Do the charges −1, −1.2 and 1.2 bind at masses 1, 1/4 and 1?

In the 3D continuum (ħ = 1), three particles with masses 1, 1/4 and 1 and charges −1, −1.2 and 1.2 have
H = p₁²/2 + 2p₂² + p₃²/2 + 1.2/r₁₂ − 1.2/r₁₃ − 1.44/r₂₃.
E is the bottom of the spectrum at zero total momentum, with no exchange symmetry imposed.

Final and intermediate bounds are rounded outwards (lower ones down, upper ones up), with their coefficients rounded in the safe direction. Percentages come from the printed numbers.

1. The threshold. The atom 13 has reduced mass 1/2 and energy −0.36 and the atom 23 has reduced mass 0.2 and energy −0.20736, so binding means E < −0.36. Far away, particle 2 feels −0.24/r, which guarantees some binding but not how much.

2. One exponential. Any state's mean energy bounds E from above. Put r₁₂ = x + y, r₁₃ = x + z, r₂₃ = y + z, with volume r₁₂r₁₃r₂₃ dx dy dz. For the weight exp(−αx − βy − γz), let Π = αβγ. In units of 1/Π³, the overlap (the integral of 1) is 2(α + β + γ)(αβ + αγ + βγ) − 4Π, and the integral of 1/r₁₂ is 2α²β² + (α + β + γ)Π. By parts, ψ = e^(−F) has ⟨p²⟩ = ⟨∇²F⟩/2. Between two exponentials with exponents a, b and a′, b′ at a particle, its p² gives (a + b)(a′ + b′) − (ab′ + a′b)(1 − cos θ), with θ the angle there, and the integral of 1 − cos θ₁ is 4α²(β + γ). Take ψ = exp(−9r₁₃/2 − r₂₃/2).
ψ² has (α, β, γ) = (9, 1, 10), Π = 90 and overlap 2·20·109 − 4·90 = 4000. 1/r₁₂ gives 2·9² + 1800 = 1962, 1/r₁₃ gives 2·90² + 1800 = 18000 and 1/r₂₃ gives 2·10² + 1800 = 2000.
Then p₁² gives (9/2)·18000 = 81000, p₂² gives (1/2)·2000 = 1000 and p₃² gives (9/2)·18000 + (1/2)·2000 = 82000. The kinetic energy is (1/2)·81000 + 2·1000 + (1/2)·82000 = 83500 and the net attraction is −1.2·1962 + 1.2·18000 + 1.44·2000 = 22125.6.
Multiplying the exponents by λ gives ⟨H⟩ ≤ 20.875λ² − 5.5314λ. At λ ≈ 0.1325, E ≤ −5.5314²/(4·20.875) ≤ −0.36642. That is 1.8% below −0.36.

3. Two exponentials. Take ψ = φ + χ/2, with φ = exp(−9r₁₃ − r₂₃) and χ = exp(2r₁₂ − 7r₁₃ − 7r₂₃).
φ² has (α, β, γ) = (18, 2, 20), Π = 720 and overlap 2·40·436 − 4·720 = 32000. 1/r₁₂ gives 2·36² + 28800 = 31392, 1/r₁₃ gives 2·360² + 28800 = 288000 and 1/r₂₃ gives 2·40² + 28800 = 32000.
Then p₁² gives 9·288000 = 2592000, p₂² gives 32000 and p₃² gives 9·288000 + 32000 = 2624000. The kinetic energy is (1/2)·2592000 + 2·32000 + (1/2)·2624000 = 2672000 and the net attraction is −1.2·31392 + 1.2·288000 + 1.44·32000 = 354009.6.
φχ has (α, β, γ) = (14, 6, 24), Π = 2016 and overlap 2·44·564 − 4·2016 = 41568. 1/r₁₂ gives 2·84² + 88704 = 102816, 1/r₁₃ gives 2·336² + 88704 = 314496 and 1/r₂₃ gives 2·144² + 88704 = 130176. The three 1 − cos θ give 23520, 5472 and 46080.
Then p₁² gives 45·41568 + 18·23520 = 2293920, p₂² gives 5·41568 + 2·5472 = 218784 and p₃² gives 140·41568 − 70·46080 = 2593920. The kinetic energy is (1/2)·2293920 + 2·218784 + (1/2)·2593920 = 2881488 and the net attraction is −1.2·102816 + 1.2·314496 + 1.44·130176 = 441469.44.
χ² has (α, β, γ) = (10, 10, 28), Π = 2800 and overlap 2·48·660 − 4·2800 = 52160. 1/r₁₂ gives 2·100² + 134400 = 154400, 1/r₁₃ gives 2·280² + 134400 = 291200 and 1/r₂₃ gives 2·280² + 134400 = 291200.
Then p₁² gives −2·154400 + 7·291200 = 1729600, p₂² gives −2·154400 + 7·291200 = 1729600 and p₃² gives 7·291200 + 7·291200 = 4076800. The kinetic energy is (1/2)·1729600 + 2·1729600 + (1/2)·4076800 = 6362400 and the net attraction is −1.2·154400 + 1.2·291200 + 1.44·291200 = 583488.
Relative to φ², the other two have the weights (5/14)³ ≈ 0.045553936 and (1/4)·(9/35)³ ≈ 0.0042507289. The sums are about 34115.3040 for the norm, 2830307.96 for the kinetic energy and 376600.520 for the attraction.
Multiplying the exponents by λ gives ⟨H⟩ ≤ 82.9630λ² − 11.0390λ. At λ ≈ 0.06653, E ≤ −11.0390²/(4·82.9630) ≤ −0.36721.

Result: E ≤ −0.36721. The system is bound by at least 0.36721 − 0.36 = 0.00721, or about 2.0% of the atom's binding energy. A large basis gives −0.36822 (uncertified), so the proof finds about 88% of the binding.
Step 3's state has ⟨1/r₁₂⟩ ≤ 0.0717, ⟨1/r₁₃⟩ ≈ 0.592 and ⟨1/r₂₃⟩ ≈ 0.0764. So it stays below −0.36 while the coefficient of 1/r₁₂ is under 1.2 + 0.00721/0.0717 ≥ 1.30.

Second case. Three particles with masses 1, 1/4 and 1 and charges −1, −3/2 and 1.2 have
H = p₁²/2 + 2p₂² + p₃²/2 + 3/(2r₁₂) − 1.2/r₁₃ − 1.8/r₂₃.

1. The threshold. The atom 13 has reduced mass 1/2 and energy −0.36 and the atom 23 has reduced mass 0.2 and energy −0.324, so binding means E < −0.36. Far away, particle 2 feels −0.3/r, which guarantees some binding but not how much.

2. One exponential. Take ψ = exp(−3r₁₃ − r₂₃/2).
ψ² has (α, β, γ) = (6, 1, 7), Π = 42 and overlap 2·14·55 − 4·42 = 1372. 1/r₁₂ gives 2·6² + 588 = 660, 1/r₁₃ gives 2·42² + 588 = 4116 and 1/r₂₃ gives 2·7² + 588 = 686.
Then p₁² gives 3·4116 = 12348, p₂² gives (1/2)·686 = 343 and p₃² gives 3·4116 + (1/2)·686 = 12691. The kinetic energy is (1/2)·12348 + 2·343 + (1/2)·12691 = 26411/2 and the net attraction is −(3/2)·660 + 1.2·4116 + 1.8·686 = 5184.
Multiplying the exponents by λ gives ⟨H⟩ ≤ 9.625λ² − 3.77842λ. At λ ≈ 0.1963, E ≤ −3.77842²/(4·9.625) ≤ −0.37081. That is 3.0% below −0.36.

3. Two exponentials. Take ψ = φ + χ/2, with φ = exp(−7r₁₃ − r₂₃) and χ = exp(r₁₂ − 4r₁₃ − 5r₂₃).
φ² has (α, β, γ) = (14, 2, 16), Π = 448 and overlap 2·32·284 − 4·448 = 16384. 1/r₁₂ gives 2·28² + 14336 = 15904, 1/r₁₃ gives 2·224² + 14336 = 114688 and 1/r₂₃ gives 2·32² + 14336 = 16384.
Then p₁² gives 7·114688 = 802816, p₂² gives 16384 and p₃² gives 7·114688 + 16384 = 819200. The kinetic energy is (1/2)·802816 + 2·16384 + (1/2)·819200 = 843776 and the net attraction is −(3/2)·15904 + 1.2·114688 + 1.8·16384 = 143260.8.
φχ has (α, β, γ) = (10, 5, 17), Π = 850 and overlap 2·32·305 − 4·850 = 16120. 1/r₁₂ gives 2·50² + 27200 = 32200, 1/r₁₃ gives 2·170² + 27200 = 85000 and 1/r₂₃ gives 2·85² + 27200 = 41650. The three 1 − cos θ give 8800, 2700 and 17340.
Then p₁² gives 21·16120 + 7·8800 = 400120, p₂² gives 4·16120 + 2700 = 67180 and p₃² gives 72·16120 − 39·17340 = 484380. The kinetic energy is (1/2)·400120 + 2·67180 + (1/2)·484380 = 576610 and the net attraction is −(3/2)·32200 + 1.2·85000 + 1.8·41650 = 128670.
χ² has (α, β, γ) = (6, 8, 18), Π = 864 and overlap 2·32·300 − 4·864 = 15744. 1/r₁₂ gives 2·48² + 27648 = 32256, 1/r₁₃ gives 2·108² + 27648 = 50976 and 1/r₂₃ gives 2·144² + 27648 = 69120.
Then p₁² gives −32256 + 4·50976 = 171648, p₂² gives −32256 + 5·69120 = 313344 and p₃² gives 4·50976 + 5·69120 = 549504. The kinetic energy is (1/2)·171648 + 2·313344 + (1/2)·549504 = 987264 and the net attraction is −(3/2)·32256 + 1.2·50976 + 1.8·69120 = 137203.2.
Relative to φ², the other two have the weights (224/425)³ ≈ 0.1464122 and (1/4)·(14/27)³ ≈ 0.03485241. The sums are about 19292.88 for the norm, 962607.3 for the kinetic energy and 166881.5 for the attraction.
Multiplying the exponents by λ gives ⟨H⟩ ≤ 49.8945λ² − 8.64990λ. At λ ≈ 0.08668, E ≤ −8.64990²/(4·49.8945) ≤ −0.37489.

Result: E ≤ −0.37489. The system is bound by at least 0.37489 − 0.36 = 0.01489, or about 4.1% of the atom's binding energy. A large basis gives −0.37739 (uncertified), so the proof finds about 86% of the binding.
Step 3's state has ⟨1/r₁₂⟩ ≤ 0.0977, ⟨1/r₁₃⟩ ≈ 0.579 and ⟨1/r₂₃⟩ ≈ 0.112. So it stays below −0.36 while the coefficient of 1/r₁₂ is under 3/2 + 0.01489/0.0977 ≥ 1.65.